A ladder of bounds on the lowest ¹Σg⁺, ³Σu⁺ and ¹Σu⁺ levels of LiHe₂⁵⁺ (line, R = 1 bohr)

Two electrons move in the continuum around fixed nuclei: He(1), Li and He(2) lie on a line in that order, with spacing R, where R = 1. In atomic units Ĥ = h₁ + h₂ + 1/r₁₂, with h = −∇²/2 − 2/r_He(1) − 3/r_Li − 2/r_He(2). Energies omit the nuclear repulsion, 2·6/1 + 4/2 = 14. The point group is D∞h, of whose rotations about the z axis only multiples of 45° are used to sort the states. In each of the sectors ¹Σg⁺ (totally symmetric), ³Σu⁺ (transforming like z) and ¹Σu⁺, the levels are E₀ ≤ E₁ ≤ …, with each multiplet counted once. Enclose E₀.

Bounds are rounded outwards (lower ones and ρ down, upper ones up). Percentage gaps come from the printed numbers.

The simplest bound unites the centres. With the hydrogen-like g_A = −∇²/2 − 7/r_A, h = (2/7)g_He(1) + (3/7)g_Li + (2/7)g_He(2), so dropping the repulsion and filling each g's shells gives at least −49 for singlets (1s²) and −30.625 for triplets (1s 2s). The states of h below −1.2 are counted by the eigenvalues above 1 of its Birman–Schwinger kernel. Expanding that in 1950 Sturmians, with a bound on the rest, shows that eigenvalue number 31 is at most 0.971, so there are only 30: 6×σg + 4×σu + 4×πu + 2×πg + 2×δg + δu + φu. Gaussian orbitals |i⟩ approximate those, and 2×σu + 3×σg + 2×πu + πg + δg more allow for correlation. Bounds on their residuals prove h ≥ Σ eᵢ|i⟩⟨i| − 1.2(1 − P), where P projects on all 43. These are the main ones used below, with their radius about the centre of charge, their mean inverse distance from each kind of centre (which shows where they sit) and their e:

orbital | √⟨r²⟩ | ⟨1/r_He(1)⟩ | ⟨1/r_Li⟩ | e
1σg | 0.583 | 1.05 | 2.95 | −8.563
1σu | 1.09 | 1.46 | 1.10 | −5.751
2σg | 1.25 | 1.36 | 1.36 | −4.696
3σg | 1.7 | 0.72 | 0.79 | −3.012
2σu | 2.2 | 0.63 | 0.63 | −2.467
3σu | 2.2 | 0.64 | 0.58 | −1.779

¹Σg⁺ has 9·10/2 (σg⊗σg) + 6·7/2 (σu⊗σu) + 6·7/2 (πu⊗πu) + 3·4/2 (πg⊗πg) + 3·4/2 (δg⊗δg) + 1·2/2 (δu⊗δu) + 1·2/2 (φu⊗φu) = 101 configurations. ³Σu⁺ has 9·6 (σg⊗σu) + 6·3 (πu⊗πg) + 3·1 (δg⊗δu) = 75 configurations. ¹Σu⁺ has 9·6 (σg⊗σu) + 6·3 (πu⊗πg) + 3·1 (δg⊗δu) = 75 configurations. Without repulsion a configuration has its bare energy, the sum of its e. A state with an electron outside P is only known to lie above −8.563 − 1.2 = −9.763, a ceiling on every bound from these orbitals. Bazley's projection restores part of the repulsion: by Cauchy–Schwarz, 1/r₁₂ is at least the operator that is (Q r₁₂ Q)⁻¹ on a set Q of configurations and 0 elsewhere, so that replacement lowers every level.

Alone in Q, a configuration is lifted by 1/⟨r₁₂⟩, which is less than its true ⟨1/r₁₂⟩, while the others stay at their bare energies. The lowest few are:

sector | configuration | bare | ⟨r₁₂⟩ | bare + 1/⟨r₁₂⟩ | ⟨1/r₁₂⟩
¹Σg⁺ | (1σg)² | −8.563 − 8.563 = −17.126 | 0.7387 | −15.77 | 1.84
¹Σg⁺ | 1σg 2σg | −8.563 − 4.696 = −13.259 | 1.231 | −12.45 | 1.23
¹Σg⁺ | 1σg 3σg | −8.563 − 3.012 = −11.575 | 1.631 | −10.96 | 0.772
¹Σg⁺ | (1σu)² | −5.751 − 5.751 = −11.502 | 1.377 | −10.78 | 1.08
³Σu⁺ | 1σg 1σu | −8.563 − 5.751 = −14.314 | 1.274 | −13.53 | 0.905
³Σu⁺ | 1σg 2σu | −8.563 − 2.467 = −11.030 | 2.154 | −10.57 | 0.566
³Σu⁺ | 1σu 2σg | −5.751 − 4.696 = −10.447 | 1.941 | −9.93 | 0.623
³Σu⁺ | 1σg 3σu | −8.563 − 1.779 = −10.342 | 2.145 | −9.88 | 0.559
¹Σu⁺ | 1σg 1σu | −8.563 − 5.751 = −14.314 | 1.031 | −13.34 | 1.23
¹Σu⁺ | 1σg 2σu | −8.563 − 2.467 = −11.030 | 2.134 | −10.56 | 0.642
¹Σu⁺ | 1σu 2σg | −5.751 − 4.696 = −10.447 | 1.002 | −9.45 | 1.39
¹Σu⁺ | 1σg 3σu | −8.563 − 1.779 = −10.342 | 2.140 | −9.87 | 0.581

With Q made of all configurations of the lowest orbitals (64 s in all), each sector's first two levels are bounded as follows:

orbitals | size of Q in ¹Σg⁺ | E₀ ≥ | E₁ ≥ | size of Q in ³Σu⁺ | E₀ ≥ | E₁ ≥ | size of Q in ¹Σu⁺ | E₀ ≥ | E₁ ≥
1 | 1 | −15.773 | −13.259 | 0 | −14.314 | −11.030 | 0 | −14.314 | −11.030
2 | 2 | −15.756 | −13.259 | 1 | −13.530 | −11.030 | 1 | −13.345 | −11.030
3 | 4 | −15.688 | −12.337 | 2 | −13.500 | −11.030 | 2 | −13.331 | −11.030
5 | 5 | −15.678 | −12.337 | 2 | −13.500 | −11.030 | 2 | −13.331 | −11.030
8 | 9 | −15.668 | −12.334 | 4 | −13.499 | −11.030 | 4 | −13.318 | −11.030
12 | 16 | −15.653 | −12.303 | 9 | −13.482 | −10.549 | 9 | −13.289 | −10.532
18 | 29 | −15.647 | −12.300 | 18 | −13.479 | −10.548 | 18 | −13.283 | −10.529
30 | 49 | −15.639 | −12.290 | 34 | −13.474 | −10.533 | 34 | −13.273 | −10.511
36 | 69 | −15.625 | −12.278 | 52 | −13.466 | −10.528 | 52 | −13.247 | −10.501
43 | 101 | −15.533 | −12.182 | 75 | −13.443 | −10.505 | 75 | −13.200 | −10.467

For a normalized ψ of K symmetrized correlated Gaussians, λ = ⟨Ĥ⟩ is an upper bound and r = (Ĥ − λ)ψ is the residual. If λ < ρ ≤ E₁, then (Ĥ − E₀)(Ĥ − ρ) ≥ 0, which gives Temple's E₀ ≥ λ − ‖r‖²/(ρ − λ). Even with half its kinetic energy, h is certified to stay above −13.7. So with T the electrons' kinetic energy and any s > 0, Ĥ + c ≥ (T + s)/2 for c = 27.4 + s/2. Dividing the product by Ĥ + c discounts the residual's short wavelengths, and gives the weighted bound E₀ ≥ λ − μ(ρ + c)/(ρ − λ) for a certified μ ≥ 2⟨r|(T + s)⁻¹|r⟩. Both norms are rounded up far enough to cover the rounding of λ.

¹Σg⁺ has ρ = −12.182, s = 5 and c = 29.9:

K | λ | ‖r‖² | μ | Temple's bound | weighted bound | seconds
4 | −15.326 | 27.1 | 0.192 | −23.95 | −16.409 | 0.3
8 | −15.397 | 18.6 | 0.0638 | −21.19 | −15.749 | 0.6
16 | −15.4210 | 11.2 | 0.0121 | −18.88 | −15.4872 | 1.2
32 | −15.42517 | 3.76 | 0.00151 | −16.59 | −15.43342 | 2.9
64 | −15.425705 | 1.26 | 0.000113 | −15.815 | −15.426323 | 7.8
128 | −15.4257437 | 0.494 | 9.03×10⁻⁶ | −15.579 | −15.4257931 | 24
256 | −15.42574658 | 0.308 | 1.21×10⁻⁶ | −15.5207 | −15.42575319 | 86

In the last row ρ − λ = 3.24374658, so the weighted bound subtracts 1.21×10⁻⁶·17.718/3.24374658 ≤ 0.00000661.

³Σu⁺ has ρ = −10.505, s = 5 and c = 29.9:

K | λ | ‖r‖² | μ | Temple's bound | weighted bound | seconds
4 | −13.302 | 21.7 | 0.231 | −21.07 | −14.904 | 0.3
8 | −13.399 | 13.7 | 0.0682 | −18.14 | −13.857 | 0.5
16 | −13.4251 | 9.07 | 0.0140 | −16.54 | −13.5181 | 1.2
32 | −13.4304 | 3.47 | 0.00171 | −14.62 | −13.4418 | 2.9
64 | −13.431059 | 1.34 | 0.000138 | −13.890 | −13.431974 | 7.2
128 | −13.4311065 | 0.533 | 1.37×10⁻⁵ | −13.614 | −13.4311974 | 23
256 | −13.4311108 | 0.246 | 2.27×10⁻⁶ | −13.5152 | −13.4311259 | 80

In the last row ρ − λ = 2.9261108, so the weighted bound subtracts 2.27×10⁻⁶·19.395/2.9261108 ≤ 0.0000151.

¹Σu⁺ has ρ = −10.467, s = 5 and c = 29.9:

K | λ | ‖r‖² | μ | Temple's bound | weighted bound | seconds
4 | −13.034 | 22.7 | 0.223 | −21.88 | −14.723 | 0.2
8 | −13.126 | 14.5 | 0.0677 | −18.58 | −13.621 | 0.6
16 | −13.151 | 8.09 | 0.0152 | −16.17 | −13.262 | 1.2
32 | −13.1572 | 3.90 | 0.00214 | −14.61 | −13.1727 | 2.9
64 | −13.15799 | 1.43 | 0.000218 | −13.690 | −13.15957 | 7.4
128 | −13.158070 | 0.496 | 1.72×10⁻⁵ | −13.343 | −13.158195 | 23
256 | −13.1580752 | 0.274 | 2.50×10⁻⁶ | −13.260 | −13.1580933 | 84

In the last row ρ − λ = 2.6910752, so the weighted bound subtracts 2.50×10⁻⁶·19.433/2.6910752 ≤ 0.0000181.

Here are the lower bounds together. In brackets is each one's gap to the best upper bound, relative to the ionization energy (the ion's ground energy, from a separate trial function, less this level's upper bound: −8.560 + 15.425 = 6.865 for ¹Σg⁺, −8.560 + 13.431 = 4.871 for ³Σu⁺, −8.560 + 13.158 = 4.598 for ¹Σu⁺).

method | ¹Σg⁺ | ³Σu⁺ | ¹Σu⁺
united centres | −49 (489%) | −30.625 (353%) | −49 (780%)
bare | −17.126 (25%) | −14.314 (18%) | −14.314 (25%)
Bazley, one configuration | −15.773 (5.1%) | −13.530 (2.0%) | −13.345 (4.1%)
Bazley, 43 orbitals | −15.533 (1.6%) | −13.443 (0.24%) | −13.200 (0.91%)
Temple | −15.5207 (1.4%) | −13.5152 (1.7%) | −13.260 (2.2%)
weighted | −15.42575319 (0.000096%) | −13.4311259 (0.00031%) | −13.1580933 (0.00039%)
E₀ ∈ | [−15.42575319, −15.42574658] | [−13.4311259, −13.4311108] | [−13.1580933, −13.1580752]

³Σu⁺ − ¹Σg⁺ is in [1.99462068, 1.99464239], and the first row whose bound on ³Σu⁺ proves that order is "bare". ¹Σu⁺ − ¹Σg⁺ is in [2.26765328, 2.26767799], and the first row whose bound on ¹Σu⁺ proves that order is "bare". Adding 14 for the centres puts ¹Σg⁺ above −1.426, at least 5.796 above separated ground-state Li⁺ + He²⁺ + He²⁺ (at most −(3 − 5/16)² ≤ −7.222, by a screened 1s² trial function). Adding 14 for the centres puts ³Σu⁺ above 0.568, at least 7.068 above separated ground-state Li²⁺ + He⁺ + He²⁺ (−9/2 − 2 = −6.5). The lowest triplet is ³Σu⁺, as the same methods give ³Σg⁺ ≥ −12.417, ³Πu ≥ −11.660, ³Πg ≥ −10.581 and at least −10.268 in every other sector. The last trial functions have these means, which are not bounds (Σ runs over the electrons, and equivalent centres are averaged):

state | kinetic energy | r₁₂ | 1/r₁₂ | Σ1/r_He(1) | Σ1/r_Li
¹Σg⁺ | 7.565 | 0.859 | 1.553 | 2.156 | 5.307
³Σu⁺ | 7.441 | 1.34 | 0.855 | 2.513 | 3.891
¹Σu⁺ | 7.679 | 1.14 | 1.083 | 2.457 | 4.031